Entropy of multiple bonds with restricted valence on the square lattice

Each edge of the infinite square lattice has a bond order from 0 to 2, and the four orders at a vertex must sum to 1, 2 or 3. All such assignments have weight 1. Bound κ = lim Z^(1/N), where Z sums these weights on a rectangle of N vertices, with the outgoing edges free. The entropy per vertex is ln κ.

Bounds are rounded outwards (lower ones down, upper ones up), and the gaps between them come from the printed numbers.

Let λₙ and μₙ be the growth factors of Z per row on an open strip and on a cylinder, with rows of n vertices. Building Z column by column instead uses a matrix S that is symmetric, because the weights are mirror symmetric. Rayleigh's principle for S, with half of a strip as trial vector, gives κ^(n−m) ≥ λₙ/λₘ for even m < n, and tr Sⁿ gives κⁿ ≤ μₙ for even n (Calkin–Wilf).

Each growth factor is the top eigenvalue of a transfer matrix T, in which a row stands for the n edges that lead to the next. Rows equivalent under spatial symmetry form one class. Entry (i, j) sums the weights of all rows of class j that can follow one of class i. Rows that are forbidden, or that nothing can follow, are left out.

With no vertices a row is one free edge, so λ₀ = 3.
Strip of 1, on 0, 1, 2: T = [7 6 3; 6 3 1; 3 1 0] has the characteristic factor x² − 12x − 1, so λ₁ = 6 + √37 ≈ 12.083.
Strip of 2, on 00, 01, 02, 11, 12, 22: T = [17 28 14 14 16 5; 14 21 10 8 8 2; 7 10 5 3 2 0; 14 16 6 5 4 1; 8 8 2 2 1 0; 5 4 0 1 0 0] maps (52, 37, 17, 30, 15, 8) to (2858, 2051, 939, 1640, 821, 438), so 1640/30 ≤ λ₂ ≤ 2051/37. Numerically, λ₂ ≈ 55.106.
Cylinder of 2, joined both ways round, on 00, 01, 02, 11, 12, 22: T = [7 10 4 6 6 3; 5 8 3 3 4 1; 2 3 3 1 1 0; 6 6 2 3 2 1; 3 4 1 1 1 0; 3 2 0 1 0 0] maps (55, 38, 15, 35, 18, 13) to (1182, 814, 322, 742, 385, 276), so 742/35 ≤ μ₂ ≤ 1182/55. Numerically, μ₂ ≈ 21.411.
Strip of 3, on 000, 001, 002, 010, 011, 012, 020, 021, 022, 101, 102, 111, 112, 121, 122, 202, 212, 222: T = [41 68 34 33 66 38 16 38 24 26 24 31 34 21 26 5 9 8; 34 43 17 33 50 24 19 33 18 12 8 17 15 13 13 1 3 3; 17 17 5 19 24 9 12 18 8 3 1 6 3 5 3 0 0 0; 33 66 38 16 38 24 4 12 8 31 34 21 26 9 12 9 8 4; 33 50 24 19 33 18 6 13 8 17 15 13 13 6 7 3 3 2; 19 24 9 12 18 8 4 8 4 6 3 5 3 3 2 0 0 0; 16 38 24 4 12 8 0 0 0 21 26 9 12 0 0 8 4 0; 19 33 18 6 13 8 0 0 0 13 13 6 7 0 0 3 2 0; 12 18 8 4 8 4 0 0 0 5 3 3 2 0 0 0 0 0; 26 24 6 31 34 12 21 26 10 5 2 9 6 8 6 0 1 1; 12 8 1 17 15 3 13 13 3 1 0 3 1 3 1 0 0 0; 31 34 12 21 26 10 9 12 6 9 6 8 6 4 4 1 1 1; 17 15 3 13 13 3 6 7 2 3 1 3 1 2 1 0 0 0; 21 26 10 9 12 6 0 0 0 8 6 4 4 0 0 1 1 0; 13 13 3 6 7 2 0 0 0 3 1 2 1 0 0 0 0 0; 5 2 0 9 6 0 8 6 0 0 0 1 0 1 0 0 0 0; 9 6 0 8 6 0 4 4 0 1 0 1 0 1 0 0 0 0; 8 6 0 4 4 0 0 0 0 1 0 1 0 0 0 0 0 0] maps (281, 200, 90, 209, 166, 83, 99, 87, 47, 137, 60, 129, 63, 75, 40, 25, 30, 21) to (69527, 49406, 22388, 51691, 41139, 20530, 24422, 21546, 11566, 33811, 14765, 31882, 15579, 18651, 9897, 6200, 7482, 5214), so 14765/60 ≤ λ₃ ≤ 7482/30. Numerically, λ₃ ≈ 247.37.
Cylinder of 3, on 000, 001, 002, 011, 012, 022, 111, 112, 122, 222: T = [13 33 18 30 36 9 11 21 15 4; 11 26 14 23 24 7 7 13 8 2; 6 14 6 11 12 4 3 4 2 0; 10 23 11 17 18 4 5 8 5 1; 6 12 6 9 8 2 2 3 1 0; 3 7 4 4 4 0 1 1 0 0; 11 21 9 15 12 3 4 6 3 1; 7 13 4 8 6 1 2 2 1 0; 5 8 2 5 2 0 1 1 0 0; 4 6 0 3 0 0 1 0 0 0] maps (50, 37, 18, 30, 15, 8, 27, 15, 9, 6) to (4478, 3338, 1627, 2667, 1366, 703, 2374, 1334, 804, 539), so 703/8 ≤ μ₃ ≤ 1366/15. Numerically, μ₃ ≈ 89.699.

Each eigenvalue lies between a Rayleigh quotient and the largest ratio (Tv)ᵢ/vᵢ of a positive vector (Collatz–Wielandt), and what follows uses those enclosures unrounded, or the exact values. The table skips some odd n, takes the best m, and gives the least gap so far in ln κ over the entropy, Δ ≈ 1.50 per vertex.
n | m | κ ≥ | κ ≤ | gap/Δ | time
1 | 0 | 4.0275 | – | – | <0.01 s
2 | 0 | 4.2858 | 4.6272 | 5.1% | <0.01 s
3 | 2 | 4.4889 | – | 2.0% | <0.01 s
4 | 2 | 4.4945 | 4.5036 | 0.13% | <0.01 s
5 | 4 | 4.4984 | – | 0.077% | <0.01 s
6 | 4 | 4.49859 | 4.49899 | 0.0059% | 0.01 s
8 | 6 | 4.498681 | 4.498707 | 0.00039% | 0.1 s
10 | 8 | 4.4986831 | 4.4986853 | 3.3×10⁻⁵% | 1 s
12 | 10 | 4.49868322 | 4.49868342 | 3.0×10⁻⁶% | 15 s

Parity matters here: λ₂/λ₁ = 4.561 exceeds κ and μ₃^(1/3) = 4.476 is below κ.

Altogether 1.503784736 ≤ ln κ ≤ 1.503784781. With activities exp(∓0.0005/2) for state 2, μ₁₂ gives κ ≤ 4.49846706 and κ ≤ 4.49889982. By convexity, with κ ≥ 4.49868322, its share ρ of the edges obeys 0.09610 ≤ ρ ≤ 0.09630.